The saturation field of the Kondo–Heisenberg model on a chain with four-rings and three sites per cell

Spin-½ electrons move on an infinite one-dimensional lattice with sites A, B and C in each cell. Each site i also has a localized spin ½, labelled i′. Each cell's bonds, with the far end's cell offset in brackets, are of three types:
  α: A–B, A–B(1)
  β: A–C
  γ: A–C(1), C–A(1)
Coordination numbers are 5 for A, 2 for B, and 3 for C.

  H = Σ_bonds [−t T_ij + J′ S_i′·S_j′] + Σ_sites J_K S_i·S_i′,

with T_ij = Σ_σ (c†_iσ c_jσ + h.c.), n_i = n_i↑ + n_i↓ and S_i the spin at i. Here t = 1, J′ = 0.2 and J_K = 1. There is n = 1 electron per site. A field adds −ω times the total Sᶻ. What is the least ω = ω_c at which the state with all spins up is a ground state?

Bounds are rounded outwards (lower ones down, upper ones up), and Lanczos's values of Δ up. Percentages come from the printed bounds.

A lower bound on ω_c. The polarized state cannot hop, and is an eigenstate of H with energy 1/3 per site. If one flipped spin changes H by Δ, a dilute gas of them wins for ω < −Δ. Apply 3 S⁻_A − S⁻_B − 2 S⁻_C, summed over the cells R with phase exp(ikR) at k = 0. Lanczos's recursion from this state has the diagonal elements −0.5, −4457/8700, ≈−0.47575, ≈−0.54511, ≈−0.43621 and squared couplings 435/28, ≈20.776, ≈11.372, ≈11.960. Numbers marked ≈ are rounded from exact fractions, which the later steps use. Two vectors give Δ ≤ −4.4476, and further ones −6.5251, −7.1063 and −7.3199.
A larger basis has every configuration, up to translation, that H reaches in a few steps from a flip within one site. With 158 of them, the lowest Δ is about −7.653 at k = 0, −7.523 at π/6, −7.143 at π/3, −6.541 at π/2, −5.767 at 2π/3, −4.994 at 5π/6 and −5.071 at π. At k = 0 the proved bounds are:
steps | configurations | ω_c is at least
1 | 16 | 4.4498
2 | 34 | 6.5641
3 | 50 | 7.1766
4 | 70 | 7.4164
6 | 106 | 7.5804
9 | 158 | 7.6530
12 | 214 | 7.6790
The flip can also fall apart. A hole at k = 0 changes H by at most −3.8555, and a distant down electron at k = 0 by at most −3.8555, so ω_c ≥ 7.711, which is better.

An upper bound. Spread the terms of one cell of H − ωSᶻ over equivalent places in a cluster operator h, or in several (I, II, …). The whole is then a positive sum of symmetric copies of these, so if all spins up is lowest in each, it is an exact ground state. The table has the least ω for which this was proved, with each type of term's total shared equally and with the shares optimized. In equal sharing, each of several clusters counts once for every symmetric copy that it has per cell. Sites are named by position, so B1 is site B of cell 1.
row | sites | bonds | equal weights | optimized | excess over 7.711 | seconds
(a) | A0 C0; A0 B0; A0 C1 | 1β; 1α; 1γ | 8.264 | 7.730 | 0.25% | 0.2
(b) | A0 B0 C0; A0 B1 C1 | 1α 1β; 1α 1γ | 9.458 | 7.727 | 0.21% | 0.2
(c) | A0 C0 A1; A0 A1 B1 | 1β 1γ; 2α | 8.260 | 7.723 | 0.16% | 0.3
(d) | A0 C0 A1 B1 | 2α 1β 1γ | 7.917 | 7.722 | 0.14% | 0.4

Row (a), with sites numbered from 1 as listed, has bonds β 12 in I, α 12 in II and γ 12 in III. At ω = 7.73, take
  h on I = −T_12 + 0.613 S_1·S_1′ + 0.33 S_2·S_2′ + 0.2 S_1′·S_2′ − 1.987 Sᶻ_1 − 4.439 Sᶻ_1′ − 2.571 Sᶻ_2 − 2.555 Sᶻ_2′.
  h on II = −2 T_12 − 0.008 S_1·S_1′ + S_2·S_2′ + 0.4 S_1′·S_2′ − 2.212 Sᶻ_1 − 0.208 Sᶻ_1′ − 7.73 Sᶻ_2 − 7.73 Sᶻ_2′.
  h on III = −2 T_12 + 0.395 S_1·S_1′ + 0.67 S_2·S_2′ + 0.4 S_1′·S_2′ − 3.531 Sᶻ_1 − 3.083 Sᶻ_1′ − 5.159 Sᶻ_2 − 5.175 Sᶻ_2′.
All spins up has −5.49025, −8.592 and −8.10775. With Sᶻ lower by ½, 1, 3/2, … the lowest levels exceed that by about 0.005, 0.0002, 2.01, 2.41, 4.54, 6.63, 9.29, 11.55 on I; 0.001, 0.0003, 0.004, 0.0008, 4.71, 7.57, 12.77, 17.88 on II; 0.005, 0.0002, 2.78, 2.90, 7.03, 8.23, 12.59, 16.95 on III. So ω_c ≤ 7.73.

Row (d) is best, and equal weights reach only 7.917. Result: 7.711 ≤ ω_c ≤ 7.722. So no larger complex can lie more than 0.011 per flip below the best of the trial states. The upper bound comes from row (d), by a separate certificate that is not shown.